13 repelling beads joined by 18 springs

Classical beads a to m move in three dimensions. Each of the springs ab, ag, bc, bi, bm, cd, de, dk, dl, ef, ej, em, fg, gh, gl, hi, ij, ik has the energy r²/2, and each of the 78 pairs of beads adds 1/r³, r being their distance. Springs can cross. Enclose the lowest energy E₀.

Bounds are rounded outwards (lower ones down, upper ones up), the best c down, and energies in other dimensions up. Unless stated otherwise, gaps come from the printed bounds.

For any w > 0, 1/r³ ≥ m(w) − wr²/2 with m = (5/2)(w/3)^(3/5), and equality at w = 3/r⁵. Giving each pair a weight w leaves Σ m(w) plus a quadratic form in the positions, with the matrix Ω = L − L(w), where L is the springs' graph Laplacian and L(w) that of the weights. So Ω ⪰ 0 proves E₀ ≥ Σ m(w).

Equal weights. The degrees are 2, 4, 2, 4, 4, 2, 4, 2, 4, 2, 2, 2, 2, and det(λ − L) = λ(λ − 2)³(λ² − 5λ + 5)(λ² − 7λ + 7)²(λ³ − 11λ² + 35λ − 26). Its lowest nonzero root, 1.064568, must cover the eigenvalue 13w of L(w), so w = 0.08188 (rounded down) and E₀ ≥ 22.47.

Paths. There are 18, 38, 22 pairs at graph distances D = 1, 2, 3. Try w = c/D⁵. By Cauchy–Schwarz a pair's r² is at most D times the sum of r² along a shortest path, so it loads each spring there by c/D⁴, shared equally among such paths. The loads, divided by c, are
bi de: 1 + 6/16 + 5/81 = 1.4367
ab dl ef hi: 1 + 4/16 + 5/81 = 1.3117
ag bc bm cd dk ej em fg gh gl ij ik: 1 + 4/16 + 3/81 = 1.287
Loads up to 1 keep Ω ⪰ 0, so c ≈ 0.6960. The unrounded c gives m ≈ 1.0405, 0.1301, 0.0385 and E₀ ≥ 24.51. Testing Ω directly allows c = 0.8423, for 27.49.

Free weights. E is convex in the Gram matrix of the beads, so its minimum in 12 dimensions is easy to find, and its unrounded distances give the best w, here rounded down.
pairs | D | r | w | m | r in 3D
ab dl ef hi | 1 | 1.392 | 0.574 | 0.9269 | 1.37–1.50
ag fg gh gl | 1 | 1.390 | 0.577 | 0.9298 | 1.33–1.46
bc bm cd dk ej em ij ik | 1 | 1.378 | 0.603 | 0.9547 | 1.31–1.35
bi de | 1 | 1.484 | 0.416 | 0.7641 | 1.69–2.00
ac am cl fj fm hj hk kl | 2 | 2.239 | 0.0533 | 0.2227 | 2.04–2.40
af al fh hl | 2 | 2.254 | 0.0516 | 0.2184 | 1.94
ah fl | 2 | 1.956 | 0.104 | 0.3326 | 2.54–2.66
ai bh df el | 2 | 2.200 | 0.0582 | 0.2348 | 2.55–2.68
bd be di ei | 2 | 1.933 | 0.111 | 0.3458 | 1.50
bg dg eg gi | 2 | 2.109 | 0.0718 | 0.2663 | 1.75–2.32
bj bk ce ci dj dm ek im | 2 | 2.204 | 0.0576 | 0.2333 | 2.27–2.64
ck cm jk jm | 2 | 1.993 | 0.0953 | 0.3156 | 2.03–2.58
ad ae bf bl dh eh fi il | 3 | 2.505 | 0.0303 | 0.1587 | 1.76–2.59
aj ak cf ch fk hm jl lm | 3 | 2.985 | 0.0126 | 0.0937 | 3.05–3.55
cg gj gk gm | 3 | 2.635 | 0.0236 | 0.1366 | 2.81
cj km | 3 | 2.819 | 0.0168 | 0.1114 | 3.28
Ω has the diagonal 0.391, 1.276, 0.316, 1.276, 1.276, 0.391, 1.31, 0.391, 1.276, 0.316, 0.316, 0.391, 0.316, and exact elimination finds only the positive pivots 0.391, 0.812, 0.167, 0.553, 0.910, 0.171, 0.316, 0.109, 0.008, 0.005, 0.002, 0.001. So E₀ ≥ 29.21. Weights of 14 digits (0.02 s) give 29.23, and with the best of 150 descents in 3D,
29.23 ≤ E₀ ≤ 30.85.

Relative to the upper bound, the gap is 27% with equal weights, 21% with paths, 11% with the best c and 5.3% with free weights. The relaxed optimum spans 4 dimensions (numerically), with Σx² = 9.08, 6.99, 6.99, 5.80 along its principal axes. The trial has Σx² = 12.2, 10.5, 8.75. Of the gap, from unrounded values, 1.4% is the quadratic form Ω, and the tangents lose 98.6%, led by the rows of bd (19.0%), ad (17.7%) and bi (14.2%). The best energies found in 1D (94.91) and in 2D (38.01) obey the same bound.